Sum-rule bounds on the polarizability of GeCl⁺

GeCl⁺ has a bond of 2.08 Å, with z pointing from Ge to Cl. Ĥ is the Coulomb Hamiltonian of 8 electrons (40 more are frozen) in 8 orbitals: 11σ² 5π⁴ 12σ² of Hartree–Fock (RHF) in aug-cc-pVDZ, and the 4 virtual combinations spanning their coupled response to an electric field along x. Its rounded integrals define a finite-basis problem, not the continuum one. Energies are in Eh, with totals counted from E(RHF) = −2534.602 Eh. The Fock levels are 11σ −0.899 (57% on Ge), 5π −0.713 (92% on Cl), 12σ −0.685 (60% on Ge), v₁ −0.228 (92% on Ge), v₂ 0.050, v₃ 0.140 and v₄ 0.141. Percentages are uncertified weights of orbitals on atoms and, below, of vectors in excitations i → a of the RHF determinant (only the largest are listed).

ψ is the lowest of 480 ¹A₁ states (in C₂v). An excited state n, at ω above it, has strength s = |⟨n|X|ψ⟩|², where X sums the electrons' coordinates. Bound α_xx = 2Σs/ω in atomic units, from the sums m_k = Σsωᵏ, which are expectation values in ψ, and a sharp floor under ω. Bounds are rounded outwards. Widths are taken from the printed bounds; other table entries, intermediate steps and diagnostics use unrounded values.

X takes ψ into 444 excited ¹B₁ states, as 32% 5π → v₂, 21% 11σ → v₁ and 17% 5π → v₃. The lowest (98% 12σ → v₁) has ω ≥ Δ = 0.241. Both ψ and Δ come from an untimed diagonalization, and are then verified. The sums are m₀ = 6.87919, m₁ = 3.99156, m₂ = 2.45446 and m₃ = 1.57174. Putting every ω at Δ gives Unsöld's α_xx ≤ 2m₀/Δ = 13.758/0.241 ≈ 57.1. The mean is a₁ = m₁/m₀ = 0.58024, so by convexity α_xx ≥ 13.758/0.58024 ≈ 23.7. With the variance b₁² = m₂/m₀ − a₁² ≈ 0.02012, the worst case is a 2×2 matrix with elements a₁, b₁ and a* that has one level at Δ. That needs a* = 0.241 + 0.02012/(0.58024 − 0.241) ≈ 0.3003, so α_xx ≤ 13.758/(0.58024 − 0.02012/0.3003) ≈ 26.9. From m₃ the true element is a₂ ≈ 0.4860, and 13.758/(0.58024 − 0.02012/0.4860) ≈ 25.53 is a lower bound again. In general the sums through m_2k fix k Lanczos steps, and α_xx = 2m₀/(a₁ − b₁²/(a₂ − b₂²/…)). As the derivatives of 1/ω alternate in sign, this is too low when cut off after a_k (Gauss), and too high when closed by the a* that puts a pole at Δ (Radau):
k | a_k | b_k | a* | α_xx ≥ | ≤ | width/middle
1 | 0.5802 | 0.1418 | 0.3003 | 23.7 | 26.9 | 13%
2 | 0.4860 | 0.2946 | 0.7084 | 25.53 | 26.22 | 2.7%
3 | 1.229 | 0.7188 | 1.233 | 25.87 | 26.11 | 0.92%
4 | 1.512 | 0.4544 | 0.9827 | 26.037 | 26.082 | 0.17%
5 | 1.453 | 0.8430 | 1.751 | 26.064 | 26.078 | 0.054%
6 | 2.347 | 0.9701 | 1.819 | 26.0733 | 26.0770 | 0.014%

The 6 steps take 2 ms. At k = 2, Gauss puts the rounded strengths 2.355 at 0.384 and 4.524 at 0.683, and Radau 0.765 at 0.241, 5.728 at 0.602 and 0.386 at 0.932. The uncertified spectrum's main lines are 0.637 at 0.241 (98% 12σ → v₁), 1.15 at 0.512 (79% 5π → v₂) and 3.50 at 0.643 (45% 12σ → v₄). Radau's pole at Δ gives 24% of its bound, and the real level 20% of α_xx. The upper side has 20% of the unrounded slack. The oscillator strengths sum to 2m₁ = 7.98, against 8 active electrons.

For comparison, coupled Hartree–Fock with all electrons and all of aug-cc-pVDZ gives α_xx = 27.5 (uncertified). At a frequency ν < 0.241, 2/ω becomes 1/(ω − ν) + 1/(ω + ν). At k = 6, the ν² coefficient of α_xx lies in [152.09, 152.85], and α_xx(ν) in:
ν | k = 1 | k = 2 | k = 6
0.072 | [24.0, 27.9] | [26.13, 27.12] | [26.9121, 26.9210]
0.14 | [25.1, 32.1] | [28.0, 30.6] | [30.006, 30.064]
0.22 | [27.6, 71.8] | [33.0, 61.0] | [52.2, 56.1]